Two-sided bounds on the four lowest S levels of charges −3, −1, +6 with masses 1, 1, ∞

Particles 1, 2 and 3 have charges −3, −1, +6 and masses 1, 1, ∞, and move in continuous space. With ħ = 1,
H = p₁²/2 + p₂²/2 − 18/r₁ − 6/r₂ + 3/r₁₂,
where r₁ and r₂ are measured from particle 3.
The S sector has L = 0 and even parity. Its continuum starts at E∞ = −162, the 1s energy of the pair (1, 3). Enclose its lowest levels E₁ ≤ E₂ ≤ E₃ ≤ E₄, relative to the binding energies Bₖ = E∞ − Eₖ.

Bounds and the final ranges are rounded outwards (lower ends down, upper ends up). Gaps, shortfalls and percentages in the text come from the printed numbers, unless stated otherwise.

Dropping the repulsion. Removing the positive term 3/r₁₂ lowers every level and leaves the hydrogenic energies −162/n₁² − 18/n₂², of which those with both particles above 1s lie in the continuum. So E₁ ≥ −180.0000 (1s1s), E₂ ≥ −166.5000 (1s2s), E₃ ≥ −164.0000 (1s3s), E₄ ≥ −163.1250 (1s4s) and E₅ ≥ −162.7200 (1s5s). Particle 1's orbital is named first. The radial functions begin 1s ∝ exp(−18r₁), 1s ∝ exp(−6r₂), 2s ∝ (1 − 3r₂) exp(−3r₂), 3s ∝ (1 − 4r₂ + (8/3)r₂²) exp(−2r₂) and 4s ∝ (1 − 4.5r₂ + 4.5r₂² − 1.125r₂³) exp(−1.5r₂).

Bazley's projection. Part of the repulsion can be put back: summed over the lowest j of these states, Cauchy–Schwarz gives 1/r₁₂ ≥ Σ |m⟩(D⁻¹)ₘₙ⟨n| with Dₘₙ = ⟨m|r₁₂|n⟩. For 1s1s, 1s2s, 1s3s and 1s4s,
D ≈ [0.267, −0.0898, −0.0389, −0.0235; −0.0898, 1.00, −0.307, −0.130; −0.0389, −0.307, 2.25, −0.633; −0.0235, −0.130, −0.633, 4.00],
3D⁻¹ ≈ [11.7, 1.20, 0.415, 0.174; 1.20, 3.30, 0.526, 0.197; 0.415, 0.526, 1.48, 0.254; 0.174, 0.197, 0.254, 0.798],
whose diagonal keeps 73%, 77%, 77% and 73% of their mean repulsions 16.0, 4.26, 1.93 and 1.10. Adding such a matrix, unrounded, to the j energies and diagonalizing gives the bounds below, for some of the j tried. States left out keep their energies, and are named in brackets where they set a bound.
j | up to | E₁ ≥ | E₂ ≥ | E₃ ≥ | E₄ ≥ | E₅ ≥
1 | 1s1s | −168.7610 | −166.5000 (1s2s) | −164.0000 (1s3s) | −163.1250 (1s4s) | −162.7200 (1s5s)
2 | 1s2s | −168.6190 | −164.0000 (1s3s) | −163.2143 | −163.1250 (1s4s) | −162.7200 (1s5s)
4 | 1s4s | −168.5676 | −163.3708 | −162.7200 (1s5s) | −162.5690 | −162.5000 (1s6s)
5 | 1s5s | −168.5602 | −163.3700 | −162.5698 | −162.5000 (1s6s) | −162.3674 (1s7s)
6 | 1s6s | −168.5559 | −163.3694 | −162.5698 | −162.3674 (1s7s) | −162.3101
7 | 1s7s | −168.5532 | −163.3691 | −162.5698 | −162.3101 | −162.2813 (1s8s)
8 | 1s8s | −168.5514 | −163.3688 | −162.5698 | −162.3101 | −162.2223 (1s9s)
9 | 1s9s | −168.5501 | −163.3686 | −162.5698 | −162.3101 | −162.1946
16 | 1s16s | −168.5467 | −163.3680 | −162.5697 | −162.3101 | −162.1946

Temple and Lehmann. Take the bound on E₅ as ρ = −162.1946. No level lies between E₄ and ρ, so (H − E₄)(H + 162.1946) ≥ 0. Any ψ with ⟨H⟩ < −162.1946 and variance σ² then gives E₄ ≥ ⟨H⟩ − σ²/(−162.1946 − ⟨H⟩). Temple's bound uses the fourth Rayleigh–Ritz function, and Lehmann's the function that maximizes the right-hand side, among
ψ = P(Ω) exp(−18r₁ − 0.58r₂) + P(Ω − 2) exp(−18r₁ − 3.2r₂) + P(Ω − 1) exp(−21r₁ − 21r₂),
where each P(n) is any polynomial of degree n in r₁, r₂, r₁₂ (absent for n < 0). For φ = exp(−18r₁ − 0.58r₂), with θᵢ the angle at particle i,
Hφ/φ ≈ −162.17 − 5.42/r₂ + 3/r₁₂,
[H, r₁₂]φ/φ ≈ −2/r₁₂ + 18 cos θ₁ + 0.58 cos θ₂,
so a factor 1 + 1.5r₁₂ cancels φ's pole at r₁₂ = 0. The table gives the Ritz upper bound, that function's variance, the two lower bounds, and the gap from Lehmann to Ritz.
Ω | terms | Ritz | σ² | Temple | Lehmann | gap/B₄ | seconds
1 | 5 | −0.56 | 9620 | – | – | – | 0.01
2 | 15 | −162.2282 | 10.87 | −486 | −162.50 | 0.94 | 0.02
3 | 34 | −162.2823 | 0.640 | −169.6 | −162.327 | 0.16 | 0.05
4 | 65 | −162.2877 | 0.0902 | −163.26 | −162.304 | 0.057 | 0.2
5 | 111 | −162.2882 | 0.003255 | −162.323 | −162.2918 | 0.012 | 0.5
6 | 175 | −162.28823 | 3.22e-4 | −162.2917 | −162.28875 | 0.0018 | 1
7 | 260 | −162.28823 | 2.10e-5 | −162.28846 | −162.28835 | 4.2e-4 | 4
Up to Ω = 1 the Ritz value exceeds −162.1946, so no lower bound is given. Interval arithmetic certifies −162.28835 ≤ E₄ ≤ −162.28823, and the upper bound gives the scale B₄ ≈ 0.2882.

A certificate of 11 terms:
ψ = (1 − 1.43r₂ + 0.6r₂² − 0.0704r₂³) exp(−18r₁ − 0.58r₂) + (−0.81 − 1.43r₂) exp(−18r₁ − 3.2r₂) + (−0.441r₂ − 5.99r₂² − 3.13r₁r₂ + 8r₂r₁₂ + 1.99r₁r₁₂) exp(−21r₁ − 21r₂)
has ⟨H⟩ ≈ −162.2673 and σ² ≈ 0.00472. Subtracting 0.00472/0.0727 gives E₄ ≥ −162.333, which is 0.16 B₄ short of the upper bound. Refitting without each term in turn, with unrounded coefficients, multiplies the shortfall by 1.6, 2.0, 2.7, 3.9, 1.3, 1.4, 1.0, 1.0, 1.0, 1.1, 1.1. With so few terms the bound is still weaker than Bazley's −162.3101.

Uncertified moments of three trial functions for E₄, where a cusp is the mean logarithmic slope of ψ at contact:
function | Ritz, Ω = 2 | Lehmann, Ω = 2 | Ritz, Ω = 7
⟨r₁⟩ | 0.08336 | 0.08333 | 0.08334
⟨r₂⟩ | 7.178 | 7.464 | 7.807
⟨r₁₂⟩ | 7.179 | 7.465 | 7.807
⟨1/r₁₂⟩ | 0.3942 | 0.1478 | 0.1903
cusp in r₁ (Kato's value: −18) | −18.00 | −18.00 | −18.00
cusp in r₂ (Kato's value: −6) | −13.07 | −5.956 | −5.995
cusp in r₁₂ (Kato's value: 1.5) | 1.10 | 0.658 | 1.49

Level 3. The lower bound on E₄, rounded down, now serves as ρ = −162.289, with
ψ = P(Ω) exp(−18r₁ − 0.77r₂) + P(Ω − 2) exp(−18r₁ − 3.7r₂) + P(Ω − 1) exp(−21r₁ − 21r₂). Its first term has Hφ/φ ≈ −162.30 − 5.23/r₂ + 3/r₁₂.
Ω | terms | Ritz | σ² | Temple | Lehmann | gap/B₃ | seconds
1 | 5 | −22.12 | 109000 | – | – | – | 0.01
2 | 15 | −162.48 | 2.36 | −175 | −162.67 | 0.37 | 0.02
3 | 34 | −162.5149 | 0.285 | −163.8 | −162.5234 | 0.016 | 0.06
4 | 65 | −162.5166 | 0.0352 | −162.68 | −162.5186 | 0.0039 | 0.2
5 | 111 | −162.51667 | 0.001534 | −162.5235 | −162.5179 | 0.0024 | 0.5
6 | 175 | −162.516679 | 2.18e-4 | −162.51764 | −162.51700 | 6.2e-4 | 1
7 | 260 | −162.516679 | 4.17e-5 | −162.51687 | −162.516774 | 1.8e-4 | 4
Up to Ω = 1 the Ritz value exceeds −162.289, so no lower bound is given. So −162.516774 ≤ E₃ ≤ −162.516679, and the upper bound gives the scale B₃ ≈ 0.5167.

A certificate of 10 terms:
ψ = (1 − 1.7r₂ + 0.993r₂² − 0.174r₂³) exp(−18r₁ − 0.77r₂) + (−0.971 − 1.44r₂) exp(−18r₁ − 3.7r₂) + (−0.0262 − 0.284r₂ − 0.0878r₁ − 0.851r₁r₂) exp(−21r₁ − 21r₂)
has ⟨H⟩ ≈ −162.36763 and σ² ≈ 0.01229. Subtracting 0.01229/0.07863 gives E₃ ≥ −162.5240, which is 0.014 B₃ short of the upper bound. Refitted without each term in turn, the shortfall grows by factors of 3.1, 4.4, 7.7, 15, 3.3, 2.0, 1.1, 1.1, 1.0, 1.0.

Lehmann's bound on E₃ at Ω = 5, with other proved values of ρ, each rounded down, and its shortfall from the upper bound −162.516679:
level that ρ bounds, and how | ρ | E₃ ≥ | shortfall/B₃
E₄, Bazley, j = 5 | −162.5 | −162.555 | 0.074
E₄, Bazley, j = 16 | −162.311 | −162.5197 | 0.0058
E₄, as above | −162.289 | −162.5179 | 0.0024

Level 2. The lower bound on E₃, rounded down, now serves as ρ = −162.517, with
ψ = P(Ω) exp(−18r₁ − 2.5r₂) + P(Ω − 1) exp(−21r₁ − 21r₂). Its first term has Hφ/φ ≈ −165.125 − 3.5/r₂ + 3/r₁₂.
Ω | terms | Ritz | σ² | Temple | Lehmann | gap/B₂ | seconds
1 | 5 | −162.4 | 44.2 | – | – | – | 0.01
2 | 14 | −163.09 | 8.46 | −178 | −165.2 | 1.8 | 0.02
3 | 30 | −163.17 | 1.95 | −166.2 | −163.45 | 0.24 | 0.05
4 | 55 | −163.181 | 0.220 | −163.52 | −163.219 | 0.032 | 0.2
5 | 91 | −163.1821 | 0.0415 | −163.245 | −163.1859 | 0.0032 | 0.4
6 | 140 | −163.18226 | 0.00270 | −163.1864 | −163.18282 | 4.7e-4 | 0.9
7 | 204 | −163.182274 | 5.03e-4 | −163.18304 | −163.18241 | 1.2e-4 | 2
8 | 285 | −163.182275 | 8.05e-5 | −163.18240 | −163.182330 | 4.7e-5 | 4
Up to Ω = 1 the Ritz value exceeds −162.517, so no lower bound is given. So −163.182330 ≤ E₂ ≤ −163.182275, and the upper bound gives the scale B₂ ≈ 1.182.

A certificate of 9 terms:
ψ = (1 − 1.9r₂ + 2.5r₂² − 3.8r₂³) exp(−18r₁ − 2.5r₂) + (−2.3r₂ − 32r₂² − 17r₁r₂ + 42r₂r₁₂ + 11r₁r₁₂) exp(−21r₁ − 21r₂)
has ⟨H⟩ ≈ −163.176 and σ² ≈ 0.462. Subtracting 0.462/0.659 gives E₂ ≥ −163.88, which is 0.59 B₂ short of the upper bound. Refitted without each term in turn, the shortfall grows by factors of 1.9, 1.7, 1.3, 3.2, 1.2, 1.1, 1.2, 1.6, 1.3. With so few terms the bound is still weaker than Bazley's −163.3680.

Where the slack in E₂ is. By quadrature, each range of the larger distance holds these shares of the Ritz function's probability and variance:
max(r₁, r₂) | probability at Ω = 5 | σ² at Ω = 2 | σ² at Ω = 5
below 0.03 | < 0.1% | 26.6% | 21.2%
0.03 to 0.2 | 1.6% | 63.3% | 71.0%
0.2 to 2 | 57.5% | 9.2% | 6.5%
2 to 5 | 40.8% | 0.9% | 1.2%
above 5 | 0.1% | < 0.1% | 0.1%

Level 1. The lower bound on E₂, rounded down, now serves as ρ = −163.19, with
ψ = P(Ω) exp(−18r₁ − 5.1r₂) + P(Ω − 1) exp(−30r₁ − 30r₂). Its first term has Hφ/φ ≈ −175.005 − 0.9/r₂ + 3/r₁₂.
Ω | terms | Ritz | σ² | Temple | Lehmann | gap/B₁ | seconds
0 | 1 | −165.6 | 114 | −213 | −213 | 9.5 | 0.01
1 | 5 | −166.7 | 48.2 | −181 | −175.0 | 1.7 | 0.01
2 | 14 | −166.97 | 7.74 | −169.1 | −167.80 | 0.17 | 0.02
3 | 30 | −166.988 | 1.72 | −167.45 | −167.15 | 0.032 | 0.05
4 | 55 | −166.9902 | 0.235 | −167.053 | −167.011 | 0.0042 | 0.2
6 | 140 | −166.99036 | 0.00406 | −166.9915 | −166.99068 | 6.4e-5 | 1
8 | 285 | −166.990362 | 1.104e-4 | −166.990392 | −166.990374 | 2.4e-6 | 5
So −166.990374 ≤ E₁ ≤ −166.990362, and the upper bound gives the scale B₁ ≈ 4.990.

A certificate of 8 terms:
ψ = (1 + r₁₂ + 4.7r₂² − 2.2r₁r₂ + 2.1r₁r₁₂ − 2r₁₂² + 1.1r₁₂³) exp(−18r₁ − 5.1r₂) + (13r₁r₁₂) exp(−30r₁ − 30r₂)
has ⟨H⟩ ≈ −166.979 and σ² ≈ 2.07. Subtracting 2.07/3.789 gives E₁ ≥ −167.53, which is 0.11 B₁ short of the upper bound. Refitted without each term in turn, the shortfall grows by factors of 43, 6.9, 12, 2.0, 2.0, 3.4, 2.0, 1.6.

What mattered for E₁. With the space at Ω = 4 restricted in one way at a time, the unrounded bounds lie this far from the unrounded Ritz value at Ω = 8, in units of B₁:
restriction | terms | Ritz above | Lehmann below
full space | 55 | 2.3e-5 | 0.0040
without exp(−30r₁ − 30r₂) | 35 | 1.3e-4 | 0.027
no r₁₂ in P | 25 | 0.0098 | 0.53
even powers of r₁₂ in P | 35 | 0.0022 | 0.41
P linear in r₁₂ | 41 | 2.7e-4 | 0.081
P quadratic in r₁₂ | 50 | 3.1e-5 | 0.0083
exact cusps for each exponential | 29 | 1.7e-4 | 0.023

Bazley's slack. At j = 16, with an eigenvector of about 0.974 1s1s − 0.22 1s2s − 0.053 1s3s − 0.025 1s4s + …, the bound E₁ ≥ −168.5467 falls short of the best upper bound by 0.31 B₁. By the unrounded bounds, adding the single state 2s2s recovers 0.019% of the shortfall, 2p2p 0.85%, 2s3s 0.0022%, 2p3p 0.081%, 3s2s 0.0027% and 3p2p 0.12%. These gains needn't add, and these states together recover 1.3%.

What follows. Far out, particle 2 feels −3/r, so B = 4.5/ν² defines an effective quantum number ν. The last 3 columns show how far each lower bound falls short of the best upper one, divided by that level's scale.
k | Bₖ | ν | no repulsion | Bazley | Lehmann
1 | 4.990362 to 4.990374 | 0.949 to 0.950 | 2.6 | 0.31 | 2.4e-6
2 | 1.182275 to 1.182330 | 1.950 to 1.951 | 2.8 | 0.16 | 4.7e-5
3 | 0.516679 to 0.516774 | 2.950 to 2.952 | 2.9 | 0.10 | 1.8e-4
4 | 0.28823 to 0.28835 | 3.950 to 3.952 | 2.9 | 0.076 | 4.2e-4